Order of two Bloch levels at M in a simple cubic lattice with space group P4̄3m

A particle in the infinite continuum has H = −∇² + V, with

V = 0.5 C₁ − 0.4 C₂
C₁ = cos x + cos y + cos z
C₂ = sin 2x sin y sin z + cyclic

Lengths are in units of a/2π and energies of (2πħ/a)²/2m, for a cube of side a. Reciprocal vectors G = (h, j, l) have integer entries, and |G|² = h² + j² + l².

At Bloch vector k = (1/2, 1/2, 0), sector A is even under (x, y, z) → (−y, −x, z) and (−x, y, −z). Sector B is even under (y, x, z), and odd under (−y, −x, z). Bound their lowest levels, E_A and E_B, and Δ = E_B − E_A. “+ cyclic” adds the two images, under x → y → z → x, of all the terms before it in its sum.

Bounds are rounded outwards (lower ones down, upper ones up), and each term in a sum's upper bound is rounded up. Percentages and bounds on Δ come from the printed numbers.

Term by term V ≥ −(0.5×3 + 0.4×3) = −2.7, and subdividing the cell proves V ≥ v = −1.67.

Sector A has symmetrized waves of kinetic energy 0.5, 1.5, 1.5, …, of which ten are needed.

function | kinetic energy t | mean square
f₁ = cos(x/2) cos(y/2) | 0.5 | 1/4
f₂ = cos(x/2) cos(y/2) cos z | 1.5 | 1/8
f₃ = cos(3x/2) cos(y/2) + cos(x/2) cos(3y/2) | 2.5 | 1/2
f₄ = sin(3x/2) sin(y/2) sin z + sin(x/2) sin(3y/2) sin z | 3.5 | 1/4
f₅ = sin(x/2) sin(y/2) sin 2z | 4.5 | 1/8
f₆ = sin(3x/2) sin(3y/2) sin z | 5.5 | 1/8
f₇ = sin(3x/2) sin(y/2) sin 2z + sin(x/2) sin(3y/2) sin 2z | 6.5 | 1/4
f₈ = sin(5x/2) sin(y/2) sin z + sin(x/2) sin(5y/2) sin z | 7.5 | 1/4
f₉ = sin(3x/2) sin(3y/2) sin 2z | 8.5 | 1/8
f₁₀ = sin(5x/2) sin(3y/2) sin z + sin(3x/2) sin(5y/2) sin z | 9.5 | 1/4

C₁f₁ = f₁ + f₂ + (1/2) f₃
C₂f₁ = (1/4) f₄ + (1/4) f₅ + (1/2) f₆ + (1/4) f₇ + (1/4) f₈ + (1/4) f₉ + (1/4) f₁₀
Vf₁ = 0.5 f₁ + 0.5 f₂ + 0.25 f₃ − 0.1 f₄ − 0.1 f₅ − 0.2 f₆ − 0.1 f₇ − 0.1 f₈ − 0.1 f₉ − 0.1 f₁₀

So f₁ has energy θ = 0.5 + 0.5 = 1, and squared couplings (after normalization) w₂ = 0.5²/2 = 0.125, w₃ = 0.25²×2 = 0.125, w₄ = 0.1² = 0.01, w₅ = 0.1²/2 = 0.005, w₆ = 0.2²/2 = 0.02, w₇ = 0.1² = 0.01, w₈ = 0.1² = 0.01, w₉ = 0.1²/2 = 0.005 and w₁₀ = 0.1² = 0.01. W = V − v is nonnegative with mean 2.17 in f₁, so Cauchy–Schwarz gives W ≥ |Wf₁⟩⟨Wf₁|/⟨f₁, Wf₁⟩ (Aronszajn). This rank-one term lifts the lowest level of −∇² + v from −1.17 to at least E, for any E between that and the next level, −0.17, at which Σ w/(t + v − E) ≤ 2.17²/(E + 1.17) − 2.17. At E = −0.22 the left side is 0.125/0.05 + 0.125/1.05 + 0.01/2.05 + 0.005/3.05 + 0.02/4.05 + 0.01/5.05 + 0.01/6.05 + 0.005/7.05 + 0.01/8.05 ≤ 2.500 + 0.120 + 0.005 + 0.002 + 0.005 + 0.002 + 0.002 + 0.001 + 0.002 = 2.639 and the right is at least 2.786, so E_A ≥ −0.22. V averages 0.5 in f₂, so f₁ + u f₂ has energy (1 + 0.5 u + u²)/(1 + 0.5 u²), and u = −0.45 gives E_A ≤ 0.89.

Sector B starts at t = 0.5, 1.5, 1.5, …, of which nine are needed.

function | t | mean square
g₁ = sin(x/2 + y/2) | 0.5 | 1/2
g₂ = sin(x/2 + y/2) cos z | 1.5 | 1/4
g₃ = sin(3x/2 + y/2) + sin(x/2 + 3y/2) | 2.5 | 1
g₄ = sin(3x/2 + y/2) sin z + sin(x/2 + 3y/2) sin z | 3.5 | 1/2
g₅ = sin(x/2 + y/2) sin 2z | 4.5 | 1/4
g₆ = sin(3x/2 − y/2) sin 2z − sin(x/2 − 3y/2) sin 2z | 6.5 | 1/2
g₇ = sin(5x/2 − y/2) sin z − sin(x/2 − 5y/2) sin z | 7.5 | 1/2
g₈ = sin(3x/2 + 3y/2) sin 2z | 8.5 | 1/4
g₉ = sin(5x/2 + 3y/2) sin z + sin(3x/2 + 5y/2) sin z | 9.5 | 1/2

C₁g₁ = g₂ + (1/2) g₃
C₂g₁ = (1/4) g₄ + (1/4) g₅ + (1/4) g₆ + (1/4) g₇ − (1/4) g₈ − (1/4) g₉
Vg₁ = 0.5 g₂ + 0.25 g₃ − 0.1 g₄ − 0.1 g₅ − 0.1 g₆ − 0.1 g₇ + 0.1 g₈ + 0.1 g₉

Here θ = 0.5, and w₂ = 0.5²/2 = 0.125, w₃ = 0.25²×2 = 0.125, w₄ = 0.1² = 0.01, w₅ = 0.1²/2 = 0.005, w₆ = 0.1² = 0.01, w₇ = 0.1² = 0.01, w₈ = 0.1²/2 = 0.005 and w₉ = 0.1² = 0.01. Now W has mean 1.67, and E = −0.27 lies between −1.17 and −0.17. The sum is 0.125/0.1 + 0.125/1.1 + 0.01/2.1 + 0.005/3.1 + 0.01/5.1 + 0.01/6.1 + 0.005/7.1 + 0.01/8.1 ≤ 1.250 + 0.114 + 0.005 + 0.002 + 0.002 + 0.002 + 0.001 + 0.002 = 1.378, against 1.67²/0.9 − 1.67 ≥ 1.428, so E_B ≥ −0.27. V averages 0 in g₂, so g₁ + u g₂ has energy (0.5 + 0.5 u + 0.75 u²)/(1 + 0.5 u²), and u = −0.45 gives E_B ≤ 0.39.

So far −1.16 ≤ Δ ≤ 0.61, which leaves the order open. Now let P project on a sector's n functions of least kinetic energy, listed above or not. Ritz's upper bound ignores the rest. Schur's lower bound keeps the couplings to them, but lowers V to −1.67 among them. Aronszajn's lowers W = V + 1.67 ≥ 0 to WP(PWP)⁻¹PW, and also bounds the second level, which Temple's inequality needs.

sector | n | Ritz (upper) | Schur | Aronszajn | Temple | (upper − best lower)/splitting | time
A | 1 | 1.00 | −0.28 | −0.22 | no bound | 260% | 5 ms
A | 3 | 0.89 | 0.47 | 0.52 | no bound | 79% | 5 ms
A | 9 | 0.7866 | 0.7770 | 0.7775 | 0.4486 | 1.9% | 6 ms
A | 23 | 0.78051 | 0.77953 | 0.77955 | 0.71583 | 0.20% | 7 ms
A | 55 | 0.7796693 | 0.7796642 | 0.7796643 | 0.7790263 | 0.0011% | 15 ms
B | 1 | 0.50 | −0.35 | −0.27 | no bound | 164% | 4 ms
B | 3 | 0.39 | 0.18 | 0.20 | −0.03 | 40% | 5 ms
B | 9 | 0.321 | 0.306 | 0.307 | 0.263 | 3.0% | 6 ms
B | 20 | 0.3141 | 0.3095 | 0.3096 | 0.2864 | 0.96% | 8 ms
B | 49 | 0.31050 | 0.31037 | 0.31037 | 0.30912 | 0.028% | 16 ms
B | 117 | 0.31038923 | 0.31038856 | 0.31038857 | 0.31037499 | 0.00014% | 52 ms

Hence −0.46928073 ≤ Δ ≤ −0.46927507, and B is lower. Among all the levels at this k (uncertified), E_A is band 4 and E_B is shared by bands 2 and 3.

First-order perturbation theory gives Δ = −0.5. Second order gives 1 − 0.125/1 − 0.125/2 − 0.01/3 − 0.005/4 − 0.02/5 − 0.01/6 − 0.01/7 − 0.005/8 − 0.01/9 ≈ 0.7991 for A, which is provably too high, by about 4.1% of |Δ|. For B it gives 0.5 − 0.125/1 − 0.125/2 − 0.01/3 − 0.005/4 − 0.01/6 − 0.01/7 − 0.005/8 − 0.01/9 ≈ 0.3031, which is provably too low, by about 1.6% of |Δ|.

Against E_B ≈ 0.31039, at n = 9 the Ritz value, 0.32045, is 0.01006 too high and the Schur bound, 0.30634, is 0.00405 too low. The omitted part of the state has mean kinetic energy 6.0 and mean potential −0.2 (uncertified), where the bound assumes −1.67. Giving every omitted function the least of their kinetic energies, 4.5, makes the Schur bound 0.29630, which multiplies its error by 3.5. Using the floor −2.7 instead makes the Schur bound 0.30001, which multiplies its error by 2.6.